The ¹L terms of g⁴ with a reversed quadrupole force: a test of Hund's first rule by pair counting

Four electrons occupy the 18 states of one l = 4 shell, without spin–orbit coupling. With n_λ the number of pairs of orbital angular momentum λ,
H = 79 n₀ − 100 n₁ − 46 n₂ − 53 n₃ + 23 n₄ + 31 n₅ + 72 n₆ − 2 n₇ − 38 n₈,
scaled and rounded from Coulomb repulsion on a sphere's surface, with the monopole part dropped and the quadrupole part reversed. Bound E, the lowest of the five ¹L terms, and compare it with the term that Hund's rules pick.

Bounds are rounded outwards (lower ones down, upper ones up), and the distance to Hund's term down. Gaps and percentages come from the printed numbers.

Hund's term ⁵N occurs once and contains the determinant with m = 4, 3, 2, 1 up. That has n₃ = 50/99, n₅ ≈ 1.68 and n₇ ≈ 3.81, so, from the unrounded numbers, E(⁵N) ≈ 17.81.

Minimizing ⟨H⟩ over mean n_λ ≥ 0, under conditions that every state obeys, bounds E from below. Of the 6 pairs, spin 0 makes Y = n₁ + n₃ + n₅ + n₇ = S(S + 1)/2 + 3·4·2/8 = 3 triplets. L = 8 fixes X = 2 n₁ + 6 n₂ + 12 n₃ + 20 n₄ + 30 n₅ + 42 n₆ + 56 n₇ + 72 n₈ at 72 + 4·2·20 = 232. So E ≥ −395.9, at n₁ = 76/27, n₇ = 5/27 and n₈ = 3. The squares of the charge and spin multipoles of rank k ≤ 8 can't be negative: G_k = 4 + 2 Σ R_k n_λ ≥ 0 and G′_k = 12 + 2 (Σ_(λ odd) − 3 Σ_(λ even)) R_k n_λ ≥ 0, with the 6j symbol R_k = 9(−1)^λ{4 4 λ; 4 4 k}. With v particles unpaired (the seniority), the quasi-spin Casimir gives n₀ = (4 − v)(16 − v)/36. The levels divide into 1 with v = 2 and 4 with v = 4, so n₀ ≤ 7/9.

Each step imposes the violated condition that raises the bound most.
1. G′₁ = 12 + (60 n₀ − 19 n₁ + 51 n₂ − 14 n₃ + 30 n₄ − 5 n₅ − 3 n₆ + 8 n₇ − 48 n₈)/10 is −7.6 there. Imposing G′₁ ≥ 0 gives E ≥ −331.5, at n₁ = 19/9, n₂ = 19/33, n₇ = 8/9 and n₈ = 80/33. In its place, G₈ (which was −0.50) would give −377.6.
Now all 16 hold. The linear program's multipliers give a certificate, in which no term after the first is negative in this sector. Using Σ n_λ = 6,
H = −32818/99 + (1383/11) n₀ + (779/27) n₃ + (2221/33) n₄ + (2165/27) n₅ + (1250/11) n₆ + (2515/297) G′₁ + (3220/297) (Y − 3) + (551/396) (X − 232) ≥ −32818/99.

The best ¹L vector in 30 determinants, with n_λ ≈ 0.10, 0.80, 0.16, 0.69, 0.67, 0.49, 0.44, 1.02, 1.63, gives E ≤ −117.3. Its excess of 214.2 over −331.5 comes from the certificate's terms (multiplier times value in the unrounded state), led by (1250/11)·0.437 for n₆ (23%), (2515/297)·5.60 for G′₁ (22%), (2221/33)·0.667 for n₄ (21%), (2165/27)·0.492 for n₅ (18%) and (779/27)·0.688 for n₃ (9%). The linear program (3 ms) leaves a gap of 159% of 135.1, that vector's distance to ⁵N. For O cubic in the fermion operators, O†O + OO† ≥ 0 has no three-body part. These T1 and T2 conditions (0.1 s) raise the bound to −306.0 (gap 140%).
So −323.9 ≤ E − E(⁵N) ≤ −135.1, with the lower bound from the run with T1 and T2, whose own certificate isn't printed. The trial state proves that ⁵N isn't the ground term.

Lower and upper bounds on the lowest term of each of these types, measured from ⁵N:
term | how many | linear program | + T1, T2 | at most
¹G | 6 | −421.8 | −382.5 | −311.9
¹H | 3 | −407.9 | −369.5 | −95.5
¹I | 6 | −391.2 | −358.2 | −226.4
¹K | 3 | −371.7 | −341.6 | −240.1
¹L | 5 | −349.4 | −323.9 | −135.1
¹M | 2 | −324.4 | −296.7 | −102.5
¹N | 3 | −296.6 | −263.0 | −80.0
¹O | 1 | −266.0 | −225.7 | 58.9
¹Q | 2 | −232.6 | −184.9 | −30.4